A lower bound worked in full for AsH⁺, (3e, 4o)

The bond length is set to 1.54 Å. H is the Coulomb Hamiltonian of 3 electrons in the 4 natural orbitals of a ²B₁ CASSCF/cc-pVDZ solution, with 15 inner orbitals (8 a₁, 1 a₂, 3 b₁, 3 b₂) kept full.

Orbitals (C2v labels; main atomic weights; outer means beyond the valence shells):
1 (a₁): σ; As 4p 50%, H 1s 45%
2 (b₁): As 4pπ
3 (a₁): σ*; H 1s 50%, As 4p 39%
4 (b₂): outer π

With E_pq = Σ_σ a†_pσ a_qσ, and leaving out the constant energy of the nuclei and inner orbitals, H = Σ h_pq E_pq + ½ Σ (pq|rs)(E_pq E_rs − δ_qr E_ps). The integrals below, rounded to whole millihartrees (mEh), define this finite model, whose lower bounds say nothing about the continuum. Those not related to them by permutation symmetry are zero.
h₁₁ = −1701, h₂₂ = −1322, h₃₃ = −1110, h₄₄ = −890, h₁₃ = −45
(11|11) = 545, (22|22) = 416, (33|33) = 552, (44|44) = 527, (11|22) = 342, (11|33) = 527, (11|44) = 509, (22|33) = 345, (22|44) = 334, (33|44) = 489
(12|12) = 17, (13|13) = 143, (14|14) = 89, (23|23) = 19, (24|24) = 10, (34|34) = 41
(11|13) = 91, (12|23) = −15, (13|22) = −50, (13|33) = 111, (13|44) = 72, (14|34) = 11

Enclose its lowest doublet energy E by a trial state and a certificate short enough to check.

Energy bounds are rounded outwards (lower ones down, upper ones up), and floors on eigenvalues and the certificate's constant are rounded down. Gaps come from the printed energies.

The determinant Φ with occupations |2100⟩ has E₀ = 2h₁₁ + h₂₂ + (11|11) + 2(11|22) − (12|12) = −3512. These orthogonal functions have its spin:
E₃₁²Φ/2, with coupling to Φ (13|13) = 143, lies −2h₁₁ + 2h₃₃ − (11|11) + (33|33) − 2(11|22) + 2(22|33) + (12|12) − (23|23) = 1193 above it
E₄₁²Φ/2, with coupling to Φ (14|14) = 89, lies −2h₁₁ + 2h₄₄ − (11|11) + (44|44) − 2(11|22) + 2(22|44) + (12|12) − (24|24) = 1595 above it
E₂₁E₃₂Φ, with squared norm 2 and coupling to Φ −h₁₃ − (11|13) + 2(12|23) − (13|22) = −26
On Φ and these, H − E₀ has the lower triangle [0; 143, 1193; 89, 41, 1595; −26, −1, −11, 1058]. The coefficients 1, −0.12, −0.05, 0.02 give E ≤ −3512 − 22.1513/1.0177 ≤ −3533.76. Full CI, which is numerically exact, gives E ≤ −3534.073, so the correlation energy E₀ − E is 22.073 mEh.

On 3 electrons, H is a sum over pairs of K = (h + h′)/2 + v, where h and h′ act on the pair's two electrons and v is their repulsion. A doublet has on average 1.5 singlet and 1.5 triplet pairs. Each costs at least K's lowest eigenvalue for its spin (the D condition). The normalized pair 11 has 2×(−1701)/2 + 545 = −1156.0, and 12 has (−1701 − 1322)/2 + 342 ± 17. Here are K's blocks, as rounded lower triangles, each with a floor on its eigenvalues that was proved by exact elimination.
Singlet 11, 13, 22, 33, 44: [−1156.0; 96.9, −735.5; 17.0, −21.2, −906.0; 143.0, 125.2, 19.0, −558.0; 89.0, 15.6, 10.0, 41.0, −363.0] ≥ −1206.5
Singlet 12, 23: [−1152.5; −87.5, −852.0] ≥ −1176.2
Singlet 14, 34: [−697.5; 60.5, −470.0] ≥ −712.6
Singlet 24: −762.0
Triplet 12, 23: [−1186.5; 57.5, −890.0] ≥ −1197.3
Triplet 13: −1021.5
Triplet 14, 34: [−875.5; 38.5, −552.0] ≥ −880.1
Triplet 24: −782.0
So E ≥ −1.5×1206.5 − 1.5×1197.3 = −3605.7, a gap of 325% of the correlation energy.

Holes give the Q condition. The full shell has the Fock elements F₁₁ = −1701 + 545 + 2×342 − 17 + 2×527 − 143 + 2×509 − 89 = 1351, F₂₂ = −1322 + 416 + 2×342 − 17 + 2×345 − 19 + 2×334 − 10 = 1090, F₃₃ = −1110 + 552 + 2×527 − 143 + 2×345 − 19 + 2×489 − 41 = 1961, F₄₄ = −890 + 527 + 2×509 − 89 + 2×334 − 10 + 2×489 − 41 = 2161 and F₁₃ = 205, and the energy tr(h + F) = 1540. Its 5 holes have −F for h and the same repulsion, and form 4 singlet and 6 triplet pairs.
Singlet 11, 13, 22, 33, 44: [−130.5; 56.2, −158.0; 17.0, −21.2, −129.0; 143.0, 84.5, 19.0, −428.5; 89.0, 15.6, 10.0, 41.0, −553.5] ≥ −573.1
Singlet 12, 23: [−251.3; −116.3, −398.8] ≥ −462.8
Singlet 14, 34: [−280.0; 31.8, −500.5] ≥ −505.0
Singlet 24: at least −468.8
Triplet 12, 23: [−285.3; 86.3, −436.8] ≥ −475.9
Triplet 13: −444.0
Triplet 14, 34: [−458.0; 9.8, −582.5] ≥ −583.3
Triplet 24: at least −488.8
So E ≥ 1540 − 4×573.1 − 6×583.3 = −4252.2, a gap of 3253%.

Subtracting squares first does better. Let γ_pq = ⟨E_pq⟩ and Γ_pq,rs = Σ_στ ⟨a†_pσ a†_qτ a_sτ a_rσ⟩ = Γ_qp,sr = Γ_rs,pq in a real state, so that ⟨H⟩ = Σ h_pq γ_pq + ½ Σ (pr|qs) Γ_pq,rs. ‖B‖² is ⟨B†B⟩ summed over any spin components, P†_pq = a†_p↑a†_q↓ + a†_q↑a†_p↓ (one term if p = q), and σ_pq = a†_p σ a_q with Pauli's matrices.
s₁ = ‖σ₁₃ − 0.3σ₁₁ − 0.12σ₃₁ + 0.05σ₂₂‖² = 0.3132γ₁₁ + 0.0075γ₂₂ + 3γ₃₃ − 1.8γ₁₃ − 0.27Γ₁₁,₁₁ + 0.03Γ₁₂,₁₂ + 0.06Γ₁₂,₂₁ − 2.0288Γ₁₃,₁₃ − 1.0144Γ₁₃,₃₁ − 0.0075Γ₂₂,₂₂ + 1.584Γ₁₁,₁₃ + 0.72Γ₁₁,₃₃ − 0.176Γ₁₂,₂₃ − 0.088Γ₁₂,₃₂
s₂ = ‖P†₁₁ + 0.12P†₃₃ + 0.07P†₂₂ + 0.05P†₄₄‖² = 1.0218 − γ₁₁ − 0.0049γ₂₂ − 0.0144γ₃₃ − 0.0025γ₄₄ + 0.5Γ₁₁,₁₁ + 0.00245Γ₂₂,₂₂ + 0.0072Γ₃₃,₃₃ + 0.00125Γ₄₄,₄₄ + 0.07Γ₁₁,₂₂ + 0.12Γ₁₁,₃₃ + 0.05Γ₁₁,₄₄ + 0.0084Γ₂₂,₃₃ + 0.0035Γ₂₂,₄₄ + 0.006Γ₃₃,₄₄
s₃ = ‖σ₁₄ − 0.16σ₃₄ − 0.05σ₄₁‖² = 0.0075γ₁₁ + 3.0768γ₄₄ − 2.005Γ₁₄,₁₄ − 1.0025Γ₁₄,₄₁ − 0.0512Γ₃₄,₃₄ − 0.0256Γ₃₄,₄₃ + 0.3Γ₁₁,₄₄ − 0.048Γ₁₃,₄₄ + 0.64Γ₁₄,₃₄ + 0.32Γ₁₄,₄₃
s₄ = ‖σ₁₁ + 0.29σ₁₃ − 0.03σ₃₁ + 0.02σ₂₂‖² = 3.0027γ₁₁ + 0.0012γ₂₂ + 0.2523γ₃₃ + 1.74γ₁₃ − 3Γ₁₁,₁₁ − 0.04Γ₁₂,₁₂ − 0.08Γ₁₂,₂₁ − 0.17Γ₁₃,₁₃ − 0.085Γ₁₃,₃₁ − 0.0012Γ₂₂,₂₂ − 1.56Γ₁₁,₁₃ + 0.0522Γ₁₁,₃₃ − 0.0208Γ₁₂,₂₃ − 0.0104Γ₁₂,₃₂

In ⟨H⟩ − 148.2s₁ − 162.3s₂ − 219.5s₃ − 4.3s₄, these coefficients change:
constant: −1.0218×162.3 ≥ −165.84
γ₁₁: −1701 − 0.3132×148.2 + 162.3 − 0.0075×219.5 − 3.0027×4.3 ≈ −1599.67
γ₂₂: −1322 − 0.0075×148.2 + 0.0049×162.3 − 0.0012×4.3 ≈ −1322.32
γ₃₃: −1110 − 3×148.2 + 0.0144×162.3 − 0.2523×4.3 ≈ −1553.35
γ₄₄: −890 + 0.0025×162.3 − 3.0768×219.5 ≈ −1564.95
γ₁₃: −90 + 1.8×148.2 − 1.74×4.3 ≈ 169.28
Γ₁₁,₁₁: 272.5 + 0.27×148.2 − 0.5×162.3 + 3×4.3 ≈ 244.26
Γ₁₂,₁₂: 342 − 0.03×148.2 + 0.04×4.3 ≈ 337.73
Γ₁₂,₂₁: 17 − 0.06×148.2 + 0.08×4.3 ≈ 8.45
Γ₁₃,₁₃: 527 + 2.0288×148.2 + 0.17×4.3 ≈ 828.4
Γ₁₃,₃₁: 143 + 1.0144×148.2 + 0.085×4.3 ≈ 293.7
Γ₁₄,₁₄: 509 + 2.005×219.5 ≈ 949.1
Γ₁₄,₄₁: 89 + 1.0025×219.5 ≈ 309.05
Γ₂₂,₂₂: 208 + 0.0075×148.2 − 0.00245×162.3 + 0.0012×4.3 ≈ 208.72
Γ₃₃,₃₃: 276 − 0.0072×162.3 ≈ 274.83
Γ₃₄,₃₄: 489 + 0.0512×219.5 ≈ 500.24
Γ₃₄,₄₃: 41 + 0.0256×219.5 ≈ 46.62
Γ₄₄,₄₄: 263.5 − 0.00125×162.3 ≈ 263.3
Γ₁₁,₁₃: 182 − 1.584×148.2 + 1.56×4.3 ≈ −46.04
Γ₁₁,₂₂: 17 − 0.07×162.3 ≈ 5.64
Γ₁₁,₃₃: 143 − 0.72×148.2 − 0.12×162.3 − 0.0522×4.3 ≈ 16.6
Γ₁₁,₄₄: 89 − 0.05×162.3 − 0.3×219.5 ≈ 15.04
Γ₁₂,₂₃: −30 + 0.176×148.2 + 0.0208×4.3 ≈ −3.83
Γ₁₂,₃₂: −100 + 0.088×148.2 + 0.0104×4.3 ≈ −86.91
Γ₁₃,₄₄: 22 + 0.048×219.5 ≈ 32.54
Γ₁₄,₃₄: 144 − 0.64×219.5 = 3.52
Γ₁₄,₄₃: 22 − 0.32×219.5 = −48.24
Γ₂₂,₃₃: 19 − 0.0084×162.3 ≈ 17.64
Γ₂₂,₄₄: 10 − 0.0035×162.3 ≈ 9.43
Γ₃₃,₄₄: 41 − 0.006×162.3 ≈ 40.03
Sharing each, unrounded, among its equal moments gives new integrals, and a new K.
Singlet 11, 13, 22, 33, 44: [−1111.15; 27.29, −454.41; 5.64, −21.21, −904.88; 16.60, 216.83, 17.64, −1003.68; 15.04, 23.01, 9.43, 40.03, −1038.36] ≥ −1115.06
Singlet 12, 23: [−1114.82; −3.05, −1073.83] ≥ −1115.05
Singlet 14, 34: [−324.17; 19.96, −1012.29] ≥ −1012.88
Singlet 24: at least −1099.64
Triplet 12, 23: [−1131.72; −0.78, −1111.83] ≥ −1131.76
Triplet 13: at least −1041.82
Triplet 14, 34: [−942.26; 68.20, −1105.53] ≥ −1130.28
Triplet 24: at least −1119.64
So E ≥ −165.84 − 1.5×1115.06 − 1.5×1131.76 = −3536.07, a gap of 9.0%, and with the short trial state −3536.07 ≤ E ≤ −3533.76.

What each square buys, with the weights optimized afresh each time:
square | E ≥ with those up to it | E ≥ with all but it
s₁ | −3566.8 | −3591.1
s₂ | −3540.2 | −3566.8
s₃ | −3536.7 | −3539.0
s₄ | −3536.1 | −3536.7

A semidefinite program over all squares of aa, a†a† and a†a (DQG) certifies −3534.435 (a gap of 1.6%, in 0.04 s). Adding T1 and T2′, the sums of two squares of cubic operators whose three-electron terms cancel, gives −3534.074 (exact but for rounding).